Replacing an exponential by a rational function for a Yukawa well in three dimensions

(a) A particle in three dimensions has H = −∇² + V with V = −4/r − 4e^(−r)/r (ħ²/2m = 1). E₀ is its lowest energy with angular momentum ℓ = 1. Enclose E₀ using only rational arithmetic for the lower bound.
(b) As in (a), with V = −4/r − 8e^(−r)/r.

Bounds are rounded outwards (lower ones down, upper ones up). Gaps and percentages come from the rounded numbers as printed.

(a) Writing ψ = rYf(r), with Y a spherical harmonic, makes f a radial function in 5 dimensions, with ∇²f = f″ + 4f′/r and weight r⁴.

For real W(r), integrating ‖f′ + Wf‖² by parts gives H = A†A + U, with A = d/dr + W and U = V + div W − W², where div W = W′ + 4W/r (it is enough to treat f that vanish near r = 0). As A†A ≥ 0, E₀ ≥ inf U, and a number lies under U if the difference can be written with no negative term. Cutting the series of e^r makes the well deeper, so V may be replaced by a rational function under it.

With V ≥ −4/r − 4/(r + r²) and W = (7r + 11)/(5(r + 1)),
  div W − W² = −(49r³ + 14r² − 219r − 220)/(25r(r + 1)²)
  r(r + 1)²(U + 9/4) = 29r³/100 − 3r²/50 − 99r/100 + 4/5 = (r − 1)²(29r/100 + 4/25) + (9/25)(r − 4/3)² ≥ 0
so E₀ ≥ −9/4 = −2.25.

With V ≥ −4/r − 4/(r + r² + r³/2) and W = (8r + 13)/(6(r + 1)),
  div W − W² = −(64r³ + 16r² − 305r − 312)/(36r(r + 1)²)
  r(r + 1)²(r² + 2r + 2)(U + 15/8) = 7r⁵/72 − r⁴/2 + 83r³/72 − r²/36 − 71r/36 + 4/3 = (r − 1)²[(7/72)r(r − 11/7)² + 103r/504 + 55/48] + (1/48)(r − 3)² ≥ 0
so E₀ ≥ −15/8 = −1.875.

Upper bound. With the true V, f = e^(−ar) has ⟨H⟩ = a² − 2a − 2a(2a/(2a + 1))⁴, least near a = 1.68. For a = 5/3, E₀ ≤ 25/9 − 10/3 − (10/3)(10/13)⁴ < −1.722.

So −1.875 ≤ E₀ ≤ −1.722, a gap of 5.5% of the kinetic energy (2.80). Numerically (uncertified) E₀ ≈ −1.7309. On the same scale the lower bounds −2.250 and −1.875 miss it by 19% and 5.1%, and the upper by 0.32%.

(b) With V ≥ −4/r − 8/(r + r²) and W = (8r + 13)/(4(r + 1)),
  div W − W² = −(64r³ + 80r² − 147r − 208)/(16r(r + 1)²)
  r(r + 1)²(U + 433/91) = 69r³/91 + 47r²/91 − 2991r/1456 + 1 = (r − 3/4)²(69r/91 + 43/26) + 29/416 ≥ 0
so E₀ ≥ −433/91 > −4.759.

With V ≥ −4/r − 8/(r + r² + r³/2) and W = (23r + 39)/(12(r + 1)),
  div W − W² = −(529r³ + 690r² − 1263r − 1872)/(144r(r + 1)²)
  r(r + 1)²(r² + 2r + 2)(U + 63/16) = 19r⁵/72 − 7r⁴/18 + 245r³/72 + 7r²/12 − 55r/12 + 2 = (r − 2/3)²[(19/72)r(r − 4/57)² + 78457r/24624 + 9/2] + 7r³/144 + 85r²/243 ≥ 0
so E₀ ≥ −63/16 > −3.938.

Upper bound. With the true V, f = e^(−ar) has ⟨H⟩ = a² − 2a − 4a(2a/(2a + 1))⁴, least near a = 2.63. For a = 8/3, E₀ ≤ 64/9 − 16/3 − (32/3)(16/19)⁴ < −3.586.

So −3.938 ≤ E₀ ≤ −3.586, a gap of 5.1% of the kinetic energy (6.92). Numerically (uncertified) E₀ ≈ −3.6020. On the same scale the lower bounds −4.759 and −3.938 miss it by 17% and 4.9%, and the upper by 0.23%.